A spin glass with unequal bonds on the diamond lattice, repeating every 24 sites

The infinite diamond lattice has sites (0,0,0), (1,1,1), repeated with periods (2,2,0), (2,0,2) and (0,2,2), with metric R² = x² + y² + z². Spins σ = ±1 have H = −Σ J σσ′, with bonds on the pairs at R² = 3. The couplings have periods (6,6,0), (4,0,4) and (0,4,4). A cell's sites are a (0,0,0), b (2,2,0), c (4,4,0), d (1,1,1), e (3,3,1), f (5,5,1), g (2,0,2), h (0,2,2), i (4,2,2), j (2,4,2), k (6,4,2), l (4,6,2), m (3,1,3), n (1,3,3), o (5,3,3), p (3,5,3), q (7,5,3), r (5,7,3), s (2,2,4), t (4,4,4), u (6,6,4), v (3,3,5), w (5,5,5), x (7,7,5). Two letters name a bond, which may cross into the next cell. Unless listed, J = 1.

Sample 1: J = −1 on an, ei, ej, im, kq, ms, uw; J = 2 on ad, bp, dg, fk, hn, ko, pt, tw; J = −3 on af, jn, kx, ux; J = 3 on bo, cf, cq, dh, fl, lr, ot.
Sample 2: J = −1 on bo, bp, ei, hn, jw, kq, ms; J = −2 on bd, ce, iw, lp, lr; J = 2 on ad, am, gm, hr, ns, tw, uw; J = −3 on be, im; J = 3 on an, cf, fk, ot, pt, sx, tv, ux.
Sample 3: J = −1 on am, cr, fl, iw, lr, sx; J = −2 on be, jp, lx, ux; J = 2 on ad, bo, ce, ej, fk, hn, hv, im, lp; J = −3 on tv; J = 3 on af, dg, ei, gv, hr, io, jn, kq, ns, pt.
Sample 4: J = −1 on bo, bp, dg, gv, hn, qu; J = −2 on ej, gq, jn, jp, lx, ot; J = 2 on io, kx, ns, sv, sx; J = −3 on ad, lr, tw; J = 3 on ce, cq, dh, iw, jw.

Bound each sample's ground-state energy per cell, E₀, over all configurations of the infinite lattice.

Per cell, E = −S + 2W, where S is the sum of the strengths |J|, and W is that sum over the broken (positive) terms. A loop with a negative product of J is frustrated: it must break a bond. If such loops are weighted so that those through each term add to at most its strength, their total weight is at most W. Those tried here repeat no letter, and loops must close in the infinite lattice.

Sample 1 has S = 78. Its shortest candidates have 6 terms (adboim, adgvsn, adhrlf, adhvsm, afcqgm, afkxsn, amgvhn, amiwjn, becqko, beiwtp, bejwto, bokxlp, ceiokf, cejplf, cflxuq, dgmsnh, eimsnj, fkqurl, gmiwtv, hnjwtv, hnsxur, iokxuw, jnsvtp, lptwur), and the best weights give W ≥ 8. Breaking am, hr, ns, qu in every cell and ce, iw, jw, ko, lp, tw in 1/2 of the cells would pay for these, but gives adhvsxlf no break. Allowing up to 8, 10 terms (68, 306 candidates) gives 43/5, 9.
The certificate puts weight 1 on adhrlf; 1/2 on amgvhn, afkxsn, bejwto, beiwtp, cflxuq, ceiokf, fkqurl, iokxuw, jnsvtp, lptwur, adbotvsm, bokqcrlp, bdhnjwto, cflxsmgq, cejptokf, adhvgqcrlf. So E₀ ≥ −78 + 2·9 = −60.
Setting σ = −1 only on c, f, i, j, k, o, p, s, t, v, w, x, and reversing all spins with each step of (4,0,4) or (0,4,4), breaks am, ce, fl, iw, jw, lp, ns, so W = 9 and E₀ = −60. The shortest loops proved 89% of W. A ground state can break terms with spare strength only at zero density, and here these are af, bo, bp, cf, cq, dg, dh, hn, im, jn, kx, ot, ux.

Sample 2 has S = 80. Its shortest candidates have 6 terms (adboim, adgqkf, adhrlf, adhvsm, afcrhn, aflxsm, amgvhn, amiwjn, bdhnje, becrlp, bejwto, bokxlp, ceiwur, eimsnj, eiotpj, fkotpl, gmsxuq, gqkxsv, hnsxur, hrlxsv, iokxuw, kotwuq), and the best weights give W ≥ 31/4. Breaking cr, hn, io, jw, ko in 3/4 of the cells, gq, ms in 1/2 of the cells and af, bo, ei, fl, hr, hv, jn, kq, lr, sv in 1/4 of the cells would pay for these, but gives adhruqkf only 3/4 of a break. Allowing up to 8, 10 terms (62, 332 candidates) gives 26/3, 9.
The certificate puts weight 1 on becrlp, hnsxur, ceiwuxkf; 1/2 on adhvsm, adhrlf, adgqkf, adboim, amiwjn, bejwto, fkotpl, gmsxuq, hrlxsv, kotwuq, amiwuxlpjn, bdgmiotpje. So E₀ ≥ −80 + 2·9 = −62.
Setting σ = +1 only on b, i, l breaks ce, fl, hn, io, jw, kq, lx, ms, so W = 9 and E₀ = −62. The shortest loops proved 86% of W. Strength is spare on an, bd, be, cf, cq, fk, gm, gv, im, ns, ot, pt, sx, tv, tw.

Sample 3 has S = 83. Its shortest candidates have 6 terms (adboim, adbpjn, adhvsm, afcqgm, afcrhn, afkxsn, amgvhn, bdgmie, bdgvtp, bdhnje, bdhvto, becqko, becrlp, bejwto, bokxlp, cflxuq, cqgvhr, cqkxlr, eiotpj, fkotpl, gqkxsv, hnjwtv, hrlxsv, imsvto, jplxuw, lptwur), and the best weights give W ≥ 15/2. Breaking an, bd, cq, ot, sv in every cell and bp, jw, lp, tw in 1/2 of the cells would pay for these, but gives bejwuqko only 1/2 of a break. Allowing up to 8, 10 terms (58, 308 candidates) gives 63/8, 8.
The certificate puts weight 1 on afcrhn, becqko, bdgmie, eiotpj, gqkxsv, hnjwtv, boiwuxlp, adhvtpjeim. So E₀ ≥ −83 + 2·8 = −67.
Setting σ = +1 only on b, l, p, t, w, x, and reversing all spins with each step of (4,0,4), breaks bd, cq, cr, hv, kx, ot, uw, so W = 8 and E₀ = −67. The shortest loops proved 94% of W. Strength is spare on ad, af, ce, dg, fk, fl, gv, hr, io, jn, kq, lp, lr, lx, ms, ns, pt, qu, ru, tv, ux.

Sample 4 has S = 75. Its shortest candidates have 6 terms (adgqkf, adgvsn, adhvsm, afcqgm, afcrhn, aflxsm, amiwjn, bdgmie, bdgvtp, bdhnje, becqko, boiwjp, bokxlp, dgqurh, eiotpj, fkotpl, hnjwtv, hnsxur, imsvto, kotwuq), and the best weights give W ≥ 6.
The certificate puts weight 1 on adgvsn, afcqgm, boiwjp, hnsxur, imsvto, kotwuq. So E₀ ≥ −75 + 2·6 = −63.
Setting σ = +1 only on a, j, r, u, w, x, and reversing all spins with each step of (6,6,0) or (0,4,4), breaks am, bo, dg, hn, ot, so W = 6 and E₀ = −63. Strength is spare on ad, bd, be, ce, cq, cr, dh, ei, ej, fk, fl, gq, hv, iw, jn, jp, jw, kx, lp, lr, lx, pt, sx, tw.

All this took 2 s.